When does a Dirac level dive? Critical couplings of a Coulomb field with a cubic cap in two dimensions

In the continuum in two dimensions (ħ = c = 1, unit mass), the radial Dirac equations are G′ + κG/r = (1 + E − V)F and F′ − κF/r = (1 − E + V)G. Here V = −ζf, with f = (4 − r³)/3 for r < 1 and 1/r beyond. For κ = −1/2, 1/2 and −3/2, bound the ζ at which the lowest level reaches the lower continuum, E = −1. Errors are relative to that ζ.

Bounds are rounded outwards (lower ones down, upper ones up). Errors come from the printed numbers.

At E = −1, eliminating F leaves the form ∫[(G′ + κG/r)²/(ζf) + (2 − ζf)G²] dr, which is positive until the level dives. Completing the square with any y(r) gives ζ ≥ inf L, where L = (2 + y′ − 2κy/r)/((1 + y²)f). Setting the form to zero for a trial G, with averages in G², gives ζ ≤ (1 + √(1 + PK))/P, with P = ⟨f⟩ and K = ⟨(G′/G + κ/r)²/f⟩. From a simple start, and with coefficients from convex optimization, each step adds the term that does best and can be rounded and proved in interval arithmetic, with near ties going to the shorter formula. A few of the others, picked by rank, are compared with it, using unrounded and uncertified optima. The tables give L at a few radii, the lower bound's error, and the time to round and prove it. Errors are measured from the middle of a validated node count's interval.

Take κ = −1/2.
1. With y = 0.3, L = (2 + 0.3/r)/(1.09f) ≥ 1.81, tightest at r ≈ 0.62.
2. Adding r/√(4 + r²) removes 67% of the error. That gain would be 98% as large with ln(1 + 0.5r) and 33% with r/(1 + r²). The constant drops out. With y = 1.3r/√(4 + r²), y′ + y/r = 1.3(8 + r²)/(4 + r²)^(3/2) and L ≥ 2.17, tightest at r ≈ 0.79.
3. Adding r/√(1 + r²) removes 78% of the error. That gain would be 98% as large with r/(1 + r²) and under 1% with a constant. With y = 3.05r/√(4 + r²) − 0.987r/√(1 + r²), y′ + y/r = 3.05(8 + r²)/(4 + r²)^(3/2) − 0.987(2 + r²)/(1 + r²)^(3/2) and L ≥ 2.306, tightest at r ≈ 0, 0.81 and 2.6.
A node count gives 2.3441 < ζ < 2.3442.
step | L(0.08) | L(0.32) | L(0.66) | L(1.1) | L(2) | error | time
1 | 3.96 | 2.04 | 1.82 | 2.29 | 3.94 | 23% | 10 ms
2 | 2.47 | 2.37 | 2.20 | 2.38 | 2.92 | 7.4% | 40 ms
3 | 2.309 | 2.329 | 2.319 | 2.416 | 2.355 | 1.6% | 0.1 s
G = √r e^(−1.2r) has P ≈ 1.08432 and K = ⟨1.2²/f⟩ ≈ 1.48265, so ζ ≤ 2.412 (2.9%). G = √r e^(−0.8r²) has P ≈ 1.15680 and K = ⟨(1.6r)²/f⟩ ≈ 1.77412, so ζ ≤ 2.375 (1.3%).

Take κ = 1/2.
1. With y = −0.3, L = (2 + 0.3/r)/(1.09f) ≥ 1.81, tightest at r ≈ 0.62.
2. Adding 1/√r removes 91% of the error. That gain would be 99.6% as large with r/(0.5 + r). With y = 1.9 − 1.87/√r, y′ − y/r = −1.9/r + 2.805/r^(3/2) and L ≥ 2.88, tightest at r ≈ 0.22 and 0.94.
3. Adding r/√(0.25 + r²) removes 67% of the error. That gain would be 76% as large with r e^(−2r). With y = 4 − 2.573/√r − 1.587r/√(0.25 + r²), y′ − y/r = −4/r + 3.8595/r^(3/2) + 12.696r²/(1 + 4r²)^(3/2) and L ≥ 2.951, tightest at r ≈ 0.35, 0.85 and 2.2.
A node count gives 2.9853 < ζ < 2.9854.
step | L(0.1) | L(0.38) | L(0.76) | L(1.3) | L(2) | error | time
1 | 3.44 | 1.95 | 1.85 | 2.66 | 3.94 | 39% | 9 ms
2 | 3.14 | 2.99 | 2.97 | 2.96 | 3.06 | 3.5% | 90 ms
3 | 3.038 | 2.952 | 2.957 | 3.065 | 2.961 | 1.2% | 0.2 s
G = r^(3/2) e^(−1.8r) has P ≈ 0.946855 and K = ⟨(2/r − 1.8)²/f⟩ ≈ 2.64886, so ζ ≤ 3.035 (1.7%). G = r² e^(−2.4r) has P ≈ 0.979662 and K = ⟨(2.5/r − 2.4)²/f⟩ ≈ 2.80350, so ζ ≤ 2.997 (0.39%).

Take κ = −3/2.
1. With y = 0.6, L = (2 + 1.8/r)/(1.36f) ≥ 2.68, tightest at r ≈ 0.84.
2. Adding r/(25 + r²) removes 73% of the error. That gain would be 93% as large with r e^(−2r). The constant drops out. With y = 18r/(25 + r²), y′ + 3y/r = 36(50 + r²)/(25 + r²)² and L ≥ 3.11, tightest at r ≈ 0.85.
A node count gives 3.2662 < ζ < 3.2663.
step | L(0.3) | L(0.54) | L(0.86) | L(1.3) | L(2) | error | time
1 | 4.44 | 3.06 | 2.68 | 3.24 | 4.26 | 18% | 10 ms
2 | 3.51 | 3.29 | 3.12 | 3.39 | 3.39 | 4.8% | 40 ms
G = r^(3/2) e^(−2r) has P ≈ 1.00367 and K = ⟨2²/f⟩ ≈ 4.39793, so ζ ≤ 3.315 (1.5%). G = r² e^(−2.7r) has P ≈ 1.04425 and K = ⟨(0.5/r − 2.7)²/f⟩ ≈ 4.66325, so ζ ≤ 3.278 (0.36%).

The local and trial bounds alone prove that κ = −1/2 dives before κ = 1/2, and prove that κ = 1/2 dives before κ = −3/2.